Ising model on the square-kagome lattice: how to share the energy among clusters

The infinite square-kagome lattice has sites (−1,−1), (1,−1), (−1,1), (1,1) of type A and (3,0), (0,3) of type B, repeated with periods (6,0) and (0,6), with metric R² = x² + y². Each site has a spin σ = ±1, and H = Σ J σᵢσⱼ, counting each pair once, with couplings labelled by symmetry class.

class | R² | example | pairs per site
1 | 4 | (−1,1) to (1,1), A–A | 2/3
2 | 5 | (1,1) to (3,0), A–B | 4/3
4 | 16 | (1,1) to (5,1), A–A | 2/3

Bound the ground-state energy per site, E₀, for (J₁, J₂, J₄) = (4, 3, 1), (3, 2, −1) and (3, 3, −2).

With spatial averages C = ⟨σᵢσⱼ⟩, the energy per site is E = (2/3)J₁C₁ + (4/3)J₂C₂ + (2/3)J₄C₄. If a cluster's energy ε averages to E over its symmetry images, then E₀ ≥ min ε. Equal shares divide each coefficient by the number of such terms in the cluster. Optimized shares, from a linear program, move weight between terms that are congruent under the lattice's symmetries. Consistent marginals also allow differences of congruent products that are not in H, which average to zero too. Every bound is checked exactly on all states. The clusters need not be nested, and a site's letter also stands for its value.

sites | cluster | terms in C₁, C₂, C₄ | states up to symmetry
5 | a (1,−1), b (5,−1), c (3,0), d (1,1), e (5,1) | 2, 4, 2 | 14
7 | a (−1,−1), b (1,−1), c (5,−1), d (3,0), e (−1,1), f (1,1), g (5,1) | 5, 4, 2 | 72
9 | a (1,−1), b (5,−1), c (3,0), d (−1,1), e (1,1), f (5,1), g (0,3), k (−1,5), l (1,5) | 4, 8, 4 | 272
10 | a (1,−1), b (5,−1), c (3,0), d (−1,1), e (1,1), f (5,1), g (0,3), k (−1,5), l (1,5), m (5,5) | 4, 8, 6 | 544

The 5-site cluster can be checked by hand. The table below lists its states up to symmetry and a flip of all spins, with their sums of the terms in C₁, C₂, C₄, and their energies.
For (4, 3, 1), equal shares for (C₁, C₂, C₄) are (4/3, 1, 1/3), which gives ε₁ ≥ −10/3.
For (3, 2, −1), equal shares are (1, 2/3, −1/3), which gives ε₂ ≥ −8/3.
For (3, 3, −2), equal shares are (1, 1, −2/3), which gives ε₃ ≥ −10/3.

abcde | sums of its terms | 3ε₁ | 3ε₂ | 3ε₃
+++++ | 2, 4, 2 | 22 | 12 | 14
++++− | 0, 2, 0 | 6 | 4 | 6
+++−− | −2, 0, 2 | −6 | −8 | −10
++−++ | 2, −4, 2 | −2 | −4 | −10
++−+− | 0, −2, 0 | −6 | −4 | −6
+−++− | 2, 0, −2 | 6 | 8 | 10
+−+−+ | −2, 0, −2 | −10 | −4 | −2

For (4, 3, 1), take σ = −1 only where 2x + y ≡ 0, 1, 5 mod 6 (6-site cell). Its moments (C₁, C₂, C₄) are (−1, 0, −1), so E₀ ≤ −10/3. The table gives a lowest state of each cluster under equal shares, and its lower bounds. Gaps, in brackets, are relative to the ordering energy (a uniformly random configuration’s energy minus this one’s), 10/3. Consistent marginals gain nothing over optimized shares on these clusters. An entry “same” repeats the bound to its left.

sites | lowest state | equal | optimized
5 | +−+−+ | −10/3 | same
7 | +−+−−++ | −18/5 (8.0%) | −10/3
9 | +−++−++−+ | −10/3 | same
10 | +−++−++−+− | −10/3 | same

So E₀ = −10/3. On 7 sites equal shares pick +−+−−++, which, averaged over the cluster's symmetries, gives ⟨cg⟩ = 1 but ⟨ab⟩ = −1, although these are congruent.

For (3, 2, −1), take σ = −1 only at (0,−3), (−1,−1), (1,1), (5,1), (0,3), (1,5), with periods (6,6), (6,−6) (12-site cell). Its moments are (−1, 0, 1), so E₀ ≤ −8/3. Gaps, in brackets, are relative to the ordering energy, 8/3. Consistent marginals gain nothing over optimized shares on these clusters.

sites | lowest state | equal | optimized
5 | +++−− | −8/3 | same
7 | +++−−++ | −44/15 (10%) | −8/3
9 | ++++−−++− | −8/3 | same
10 | ++++−−++−− | −8/3 | same

So E₀ = −8/3.

For (3, 3, −2), take σ = +1 on type A and σ = −1 on type B. Its moments are (1, −1, 1), so E₀ ≤ −10/3. Gaps, in brackets, are relative to the ordering energy, 10/3. Consistent marginals gain nothing over optimized shares on these clusters.

sites | lowest state | equal | optimized
5 | +++−− | −10/3 | same
7 | +++−−++ | −74/15 (48%) | −10/3
9 | ++++−−++− | −10/3 | same
10 | ++++−−++−− | −10/3 | same

So E₀ = −10/3.

The linear programs for the two largest clusters took 0.1 s on 9 sites and 0.2 s on 10 sites.